A moment hierarchy for spins 5/2 on a ring of 6 linked triangles

All 18 sites have spin s = 5/2. H = Σ J Sᵢ·Sⱼ over 24 bonds:
J = 1 on the path 1–2–…–18, 1–3, 1–18, 4–6, 7–9, 10–12, 13–15, 16–18
It has 1.0×10¹⁴ states and 12 site symmetries. Enclose its ground-state energy E₀.

Bounds are rounded outwards (lower ones down, upper ones up). Gaps and percentages come from the printed bounds.

Luttinger–Tisza. As a matrix, J + diag(μ) ⪰ 0 for μ = 2 on {1,3,4,6,7,9,10,12,13,15,16,18} and 1 on {2,5,8,11,14,17}. Then H + ½Σ μSᵢ² is a sum of squares, and E₀ ≥ −½Σ μ s(s+1) = −½(12×2×8.75 + 6×1×8.75) ≥ −131.25. With s² instead, unentangled states have ⟨H⟩ ≥ −93.75.

Or split H into solvable pieces and their symmetry images, and add up the minima. S(A) sums the spins on the sites A:
  0.5 S(1,2,3)² ≥ 0.5×(1/2)×(3/2) = 0.375; likewise S(4,5,6)², S(7,8,9)², S(10,11,12)², S(13,14,15)² and S(16,17,18)²
  S₁·S₁₈ ≥ −(5/2)×(5/2 + 1) = −8.75; likewise S₃·S₄, S₆·S₇, S₉·S₁₀, S₁₂·S₁₃ and S₁₅·S₁₆
Subtract the squares' s(s+1) terms, 9×8.75 = 78.75. So E₀ ≥ 6×0.375 − 6×8.75 − 78.75 = −129. Luttinger–Tisza's optimum would make 0.5 S(1,2,3)² ≈ 0.00, below its minimum.

Matrix-product states of spin 0 keeping 10, 30, 100 and 300 multiplets (46 s) certify E₀ ≤ −109.74, −111.27, −111.47 and −111.50. From below, minimize ⟨H⟩ over moments that obey ⟨O†O⟩ ≥ 0 for O in a growing span of operators, and two commutator conditions that any ground state meets. Quadratics are Sᵢ·Sⱼ, Sᵢ×Sⱼ and the symmetric traceless tensors SᵢᵃSⱼᵇ (also with i = j). Gaps are relative to the best trial energy, −111.50:
  the identity and the 18 spins, which is Luttinger–Tisza with the best μ (18 moments, <0.1 s): E₀ ≥ −131.25, gap 18%
  + quadratics on the 24 bonds (149 moments, 0.1 s): E₀ ≥ −114.22, gap 2.4%
  + quadratics on 48 pairs within distance 2 (355 moments, 0.2 s): E₀ ≥ −113.57, gap 1.9%
  + quadratics on all 153 pairs (1068 moments, 4 s): E₀ ≥ −113.34, gap 1.7%
  + ⟨[H, Sᵢ·Sⱼ×Sₖ]⟩ = 0 (1068 moments, 4 s): E₀ ≥ −113.32, gap 1.6%
  + ⟨[O†, [H, O]]⟩ ≥ 0 (1068 moments, 10 s): E₀ ≥ −113.17, gap 1.5%
  + Sᵢ(Sⱼ·Sₖ) and Sᵢ·Sⱼ×Sₖ on connected sites (1939 moments, 17 s): E₀ ≥ −112.41, gap 0.82%
So −6.245 ≤ E₀/18 ≤ −6.194. Entanglement gains at least −93.75 + 111.5 = 17.75, and the enclosure's width, 0.91, is 5.1% of that.

The quadratics gain 17.91 in reaching −113.34. That bound falls to −114.30 (5% of the gain lost) without Sᵢ·Sⱼ, falls to −128.39 (84% of the gain lost) without Sᵢ×Sⱼ and barely changes without the tensors.

Uncertified mean ⟨Sᵢ·Sⱼ⟩ in the last relaxation (trial state in brackets), for 96 of the 153 pairs:
  distance 1: −4.42 (−4.37) on 12 pairs like 1–2, −2.75 (−2.71) on 6 pairs like 1–3, −7.14 (−7.12) on 6 pairs like 1–18
  distance 2: 2.24 (2.19) on 12 pairs like 1–4, 3.31 (3.28) on 12 pairs like 1–17
  distance 3: −0.65 (0.52) on 12 pairs like 1–5, −1.32 (−2.41) on 6 pairs like 1–6
  distance 4: 1.25 (2.30) on 12 pairs like 1–7
  distance 5: 0.03 (−0.87) on 12 pairs like 1–8
  distance 6: 1.20 (1.37) on 6 pairs like 1–10
The pieces' gap of 16% arises as the trial state's unrounded correlations give 0.5 S(1,2,3)² ≈ 1.7 against 0.375 and S₁·S₁₈ ≈ −7.1 against −8.75.

With ⟨H⟩ at most the trial energy, quadratics and commutators certify that in any ground state ⟨Sᵢ·Sⱼ⟩, averaged over the 6 pairs like 1–3, is in [−4.63, −0.54], out of [−8.75, 6.25]. Likewise S(S+1) ≤ 20.6, so the total spin is at most 4.